Choosing moments to bound the energy of a C₁₁H₁₁ anion with one pentagon in the Pariser–Parr–Pople model

The neutral parent is C₁₁H₁₁, with the SMILES [CH2]C=CC1=CC(=CC=C)C=C1. Its 11 carbons, numbered in that order, have one π orbital each, and the 11 bonds are 1–2–…–9, 10–11, 4–11 and 6–10. The Hamiltonian is H = −t Σ hᵢⱼ + U Σ nᵢ↑nᵢ↓ + Σ Vᵢⱼ(nᵢ − 1)(nⱼ − 1), where hᵢⱼ = Σσ (c†ᵢσ cⱼσ + h.c.) hops along a bond. Here t = 2.4 eV and U = 8 eV. The geometry is idealized as flat, with bonds of 1.4 Å, regular rings, radial bonds from the rings and 120° angles in the chains; 1–2–3–4, 2–3–4–5, 5–6–7–8 and 6–7–8–9 are trans. The last sum has each pair of atoms once. At r Å apart, Vᵢⱼ is the screened form U/(2√(1 + 0.6117r²)) rounded to 0.01 eV, which at the shortest distances gives 2.70 eV at 1.40 Å, 1.97 eV at 2.265 Å and 1.87 eV at 2.42 Å.

E₀ is the lowest energy of this finite lattice model with 12 π electrons. Which of 10 families of constraints raise a lower bound on it most?

Bounds are rounded outwards (lower ones down, upper ones up), and in the table of candidates, shares between 1.5% and 2% are rounded down. Unless stated otherwise, gaps and percentages come from the printed numbers.

The Hückel levels are −5.427, −4.038, −3.224, −1.994, −1.580, 0, 0.683, 2.949, 3.143, 4.606 and 4.882 eV, so 12 free electrons close a shell below a gap of 0.683 eV, at a total of −32.53 eV. With the interaction, the best determinant found, which breaks spin symmetry with |n↑ − n↓| up to 0.66, gives E₀ ≤ −13.0779 eV, and a Lanczos vector of spin 0 over 213,444 determinants gives E₀ ≤ −14.9032 eV. Their difference, 1.8253 eV, serves as the correlation energy.

A ground state makes the matrix ⟨A†B⟩ positive semidefinite for A, B in any list of operators, and has ⟨A†(Σnᵢ − 12)⟩ = 0, so the least ⟨H⟩ under these conditions is a lower bound. The first list has 1, cᵢσ, nᵢ, nᵢ↑nᵢ↓, cᵢ↑cᵢ↓, the spins Sᵢ and their adjoints. Averaging over spin rotations and the symmetry (1↔9, 2↔8, 3↔7, 4↔6, 10↔11) leaves 217 unknown moments, and the bound is −25.0869 eV. No state has the optimal moments found. They make atom 2 empty, single and double with probabilities p₀ = 0.000, p₁ = 0.905 and p₂ = 0.095, for which Cauchy–Schwarz limits √(⟨h₁₂⟩² + ⟨h₂₃⟩²) to √(8p₁)(√p₀ + √p₂) = 0.83, yet they have √(1.580² + 1.143²) = 1.95.

At atom 4 the equations of motion are
  [c₄↑, H] = −2.4c₃↑ − 2.4c₅↑ − 2.4c₁₁↑ + 8n₄↓c₄↑ + φc₄↑,
  [n₄↓c₄↑, H] = 8n₄↓c₄↑ + φn₄↓c₄↑ − 2.4(n₄↓c₃↑ − S⁻₄c₃↓ + c†₃↓c₄↑c₄↓) − 2.4(n₄↓c₅↑ − S⁻₄c₅↓ + c†₅↓c₄↑c₄↓) − 2.4(n₄↓c₁₁↑ − S⁻₄c₁₁↓ + c†₁₁↓c₄↑c₄↓),
where φ = 2.7(n₃ − 1) + 2.7(n₅ − 1) + 2.7(n₁₁ − 1) + 1.97(n₆ − 1) + … is the potential of the other atoms.
They suggest some of these 10 candidates, each taken together with adjoints, spin-rotated images and i ↔ j:
- Hubbard operators: nᵢ↓cᵢ↑ on the 11 atoms
- bond hops: c†ᵢσ cⱼσ′ on the 11 bonds
- bond pairs: cᵢσ cⱼσ′ on the 11 bonds
- spin-dressed electrons: Sᶻᵢcⱼ↑ + S⁻ᵢcⱼ↓ on the 11 bonds
- pair-dressed holes: c†ⱼ↓cᵢ↑cᵢ↓ on the 11 bonds
- electron triples: cᵢ↑cᵢ↓cⱼ↑ on the 11 bonds
- assisted hops: Σσ (nᵢ,−σ − ½)c†ᵢσ cⱼσ on the 11 bonds
- distant spin dressings: Sᶻᵢcₖ↑ + S⁻ᵢcₖ↓ on the 13 pairs i, k two bonds apart
- distant hops: c†ᵢσ cₖσ′ on the 13 pairs i, k two bonds apart
- three-site density matrices: ρ ⪰ 0 on the 13 connected triples

Each round tries every candidate left. The table gives the share of the remaining gap that it closes, and the best is kept. A row ends when its family is kept. We stop after six rounds. Figures for sets whose bounds aren't printed use unrounded values.

candidate | round 1 | round 2 | round 3 | round 4 | round 5 | round 6
Hubbard operators | 71% | 27% | 15% | 13% | 14% | 14%
bond hops | 74%
bond pairs | 39% | 15% | 10% | 1.5% | 1% | 1%
spin-dressed electrons | 0% | 30% | 10% | 15% | 19%
pair-dressed holes | 43% | 9% | 7% | 1% | 0.1% | 8%
electron triples | <0.1% | 5% | 10% | 2% | <0.1% | 0%
assisted hops | 39% | 16% | 28%
distant spin dressings | 0% | 2% | 0.4% | 0.2% | 0.2% | 19%
distant hops | 1% | 44%
three-site density matrices | 68% | 21% | 25% | 22%

round | added | moments | largest block | seconds for the kept set | E₀ ≥ | gap/correlation energy
1 | bond hops | 491 | 23 | 0.5 | −17.5847 | 147%
2 | distant hops | 992 | 36 | 2.0 | −16.4160 | 83%
3 | assisted hops | 1863 | 58 | 7.1 | −15.9921 | 60%
4 | three-site density matrices | 2089 | 58 | 8.9 | −15.7546 | 47%
5 | spin-dressed electrons | 2225 | 58 | 9.4 | −15.5909 | 38%
6 | distant spin dressings | 2642 | 58 | 13 | −15.4636 | 31%

The distant hops work together with the bond hops: they raise the bound by 0.109 eV in round 1, but by 1.1687 eV in round 2. Once the bond hops are in, the gain from Hubbard operators falls from 7.280 eV to 0.733 eV. Leaving one family out of the final set multiplies its gap by 2.2 (bond hops), 1.34 (distant hops), 1.31 (assisted hops), 1.39 (three-site density matrices), 1.52 (spin-dressed electrons) and 1.23 (distant spin dressings).

Here are some uncertified moments of the optima found, beside the symmetry-averaged trial state's. Some spin correlations are left out.

moment | round 1 | round 2 | round 6 | trial state
⟨n₁⟩ | 1.134 | 1.110 | 1.095 | 1.086
⟨n₂⟩ | 1.067 | 1.053 | 1.045 | 1.035
⟨n₃⟩ | 1.105 | 1.074 | 1.082 | 1.077
⟨n₄⟩ | 1.054 | 1.086 | 1.090 | 1.100
⟨n₅⟩ | 1.100 | 1.136 | 1.182 | 1.206
⟨n₁↑n₁↓⟩ | 0.196 | 0.175 | 0.172 | 0.169
⟨n₂↑n₂↓⟩ | 0.186 | 0.178 | 0.193 | 0.188
⟨n₃↑n₃↓⟩ | 0.191 | 0.163 | 0.201 | 0.199
⟨n₄↑n₄↓⟩ | 0.180 | 0.208 | 0.231 | 0.252
⟨n₅↑n₅↓⟩ | 0.190 | 0.210 | 0.269 | 0.306
⟨h₁₂⟩ | 1.401 | 1.364 | 1.369 | 1.409
⟨h₂₃⟩ | 1.125 | 1.128 | 1.125 | 1.080
⟨h₃₄⟩ | 1.067 | 1.020 | 1.054 | 1.012
⟨h₄₅⟩ | 1.148 | 1.094 | 1.117 | 1.153
⟨h₄,₁₁⟩ | 1.063 | 0.947 | 0.903 | 0.892
⟨S₁·S₂⟩ | – | – | −0.342 | −0.360
⟨S₂·S₃⟩ | – | – | −0.224 | −0.203
⟨S₃·S₄⟩ | – | – | −0.179 | −0.156
⟨S₄·S₅⟩ | – | – | −0.198 | −0.184

The mean occupations per one-electron orbital, each rounded on its own, are:

level | round 1 | round 2 | round 6 | trial state
−5.427 | 1.958 | 1.880 | 1.960 | 1.964
−4.038 | 2.000 | 1.978 | 1.950 | 1.943
−3.224 | 1.873 | 1.917 | 1.920 | 1.920
−1.994 | 1.975 | 1.987 | 1.905 | 1.922
−1.580 | 1.839 | 1.879 | 1.882 | 1.911
0.000 | 1.828 | 1.758 | 1.787 | 1.578
0.683 | 0.454 | 0.291 | 0.268 | 0.452
2.949 | 0.036 | 0.062 | 0.115 | 0.102
3.143 | 0.012 | 0.049 | 0.100 | 0.093
4.606 | 0.014 | 0.073 | 0.060 | 0.060
4.882 | 0.010 | 0.126 | 0.053 | 0.054

With the multipliers checked in interval arithmetic, the families kept give −15.4636 ≤ E₀ ≤ −14.9032 eV. For the plain Hubbard model on the same graph, in units of t, here is the bracket with the first list and Hubbard operators, and the share of it that one more family closes.

model | Hubbard, U = 1t | Hubbard, U = 2t | Hubbard, U = 4t
E₀ ≤ | −10.483 | −7.833 | −3.558
E₀ ≥ | −10.747 | −8.464 | −4.724
bond hops | 1% | 4% | 4%
bond pairs | 0% | 0% | 0%
spin-dressed electrons | 53% | 53% | 51%
pair-dressed holes | 11% | 6% | 4%
electron triples | 0% | 0% | 0%
assisted hops | 0% | <0.1% | 2%
distant spin dressings | 50% | 43% | 37%
distant hops | 0% | 0% | 0%
three-site density matrices | 32% | 40% | 48%